Quantum bond vibrations in triphenylmethyl, C₁₉H₁₅

In a Su–Schrieffer–Heeger model without Coulomb terms, 19 π electrons in all, each of spin ½, move on 19 carbon atoms, bonded along 1–2–3–4–5–6–7–8–9–10–11–12–13–8, 1–6, 7–14–15–16–17–18–19–14. The one-electron matrix h has −t on each of the 21 bonds, and each t is the coordinate of its own untruncated oscillator, with the potential (t − 1)²/κ and the quantum ω. In units of an unstrained bond's hopping, κ = 0.5 and ω = 0.2. Enclose the ground energy E, counted from the free oscillators' zero-point energy.

Bounds are rounded outwards (lower ones down, upper ones up), and both terms of a bond's energy are rounded so as to lower it. The tables' gaps come from the printed numbers.

At t = 1, det(x + h) = x(x − 1)⁵(x + 1)⁵(x − 2)²(x + 2)²(x⁴ − 8x² + 13). The occupied Hückel levels are −2.394, −2.000, −2.000, −1.506, −1.000, −1.000, −1.000, −1.000, −1.000, 0, the last singly, which give −25.800. A Lewis structure that doubles 2–3, 4–5, 6–7, 8–13, 9–10, 11–12, 14–19, 15–16, 17–18, at t = 1.5, gives E ≤ −9·2.5 = −22.5.

At any geometry the electrons' energy is at least −tr|X|, with X = h − μ, and tr|X| ≤ tr(A + XA⁻¹X)/2 for every matrix A > 0. That is quadratic in the t's, so H lies above a set of softened harmonic oscillators. For μ = 0 and a diagonal A, each atom adds −A/2. A bond gains −ct², with c the mean of 1/A on its two atoms, and its ground energy is −c/(1 − κc) + (ω/2)(√(1 − κc) − 1).
A = 2, as in McClelland's bound, gives E ≥ −19·1 − 21(0.6667 + 0.0134) = −33.2821. Better, take A = 1.9 on the 15 atoms with two bonds and 2.3 on the four atoms with three bonds:
twelve bonds of type 2–2: c = 10/19, 1 − κc = 14/19, energy −0.7143 − 0.0142
six bonds of type 2–3: c = 210/437, 1 − κc = 332/437, energy −0.6326 − 0.0129
three bonds of type 3–3: c = 10/23, 1 − κc = 18/23, energy −0.5556 − 0.0116
So E ≥ −(15·1.9 + 4·2.3)/2 − 12·0.7285 − 6·0.6455 − 3·0.5672 = −33.1666.

From above, relaxing the bonds to t = 1 + κp, with p the bond order, moves the levels to −3.06, −2.64, −2.64, −1.96, −1.35, −1.35, −1.35, −1.29, −1.29, 0, at an elastic cost of 4.021. From the unrounded levels, that determinant gives E ≤ −29.820, and mixing in states with one phonon and one electron–hole pair gives E ≤ −29.921 (20 ms). The tables give upper minus lower bound relative to the upper bound's gain over Hückel, here 4.121. The choice A = |X|, with μ at the Fermi level, makes the inequality exact at one geometry, but here μ lies on the half-filled level, so |X| is singular. The first two rows are worked above, and the last bound is a separate certificate with a full matrix A.
A | E ≥ | gap
a number | −33.2821 | 82%
by number of bonds | −33.1666 | 79%
optimized (6 ms) | −30.411 | 12%

The optimized A leaves frequencies of 0.62 to 0.88 times ω. Against the determinant it loses 0.591, 25% of that in the potential's minimum and 75% in zero-point energy, while the phonon admixture gains 0.101. Uncertified:
bonds | relaxed t | mean t in the lower bound
1–2, 4–5, 9–10, 12–13, 15–16, 18–19 | 1.35 | 1.34
1–6, 5–6, 8–9, 8–13, 14–15, 14–19 | 1.29 | 1.29
2–3, 3–4, 10–11, 11–12, 16–17, 17–18 | 1.32 | 1.32
6–7, 7–8, 7–14 | 1.23 | 1.23

one change | range of relaxed t | E ≥, optimized A | E ≤ | gap
ω = 0.03 | as above | −29.992 | −29.836 | 3.9%
ω = 0.3 | as above | −30.625 | −29.965 | 16%
ω = 0.5 | as above | −31.026 | −30.041 | 23%
ω = 1 | as above | −31.950 | −30.191 | 40%
κ = 0.1 | 1.05 to 1.07 | −26.790 | −26.629 | 19%
κ = 0.2 | 1.09 to 1.14 | −27.712 | −27.455 | 16%
κ = 0.3 | 1.14 to 1.21 | −28.619 | −28.279 | 14%
κ = 1.2 | 1.55 to 1.84 | −36.564 | −35.636 | 9.4%
κ = 1.5 | 1.68 to 2.05 | −39.175 | −38.075 | 9.0%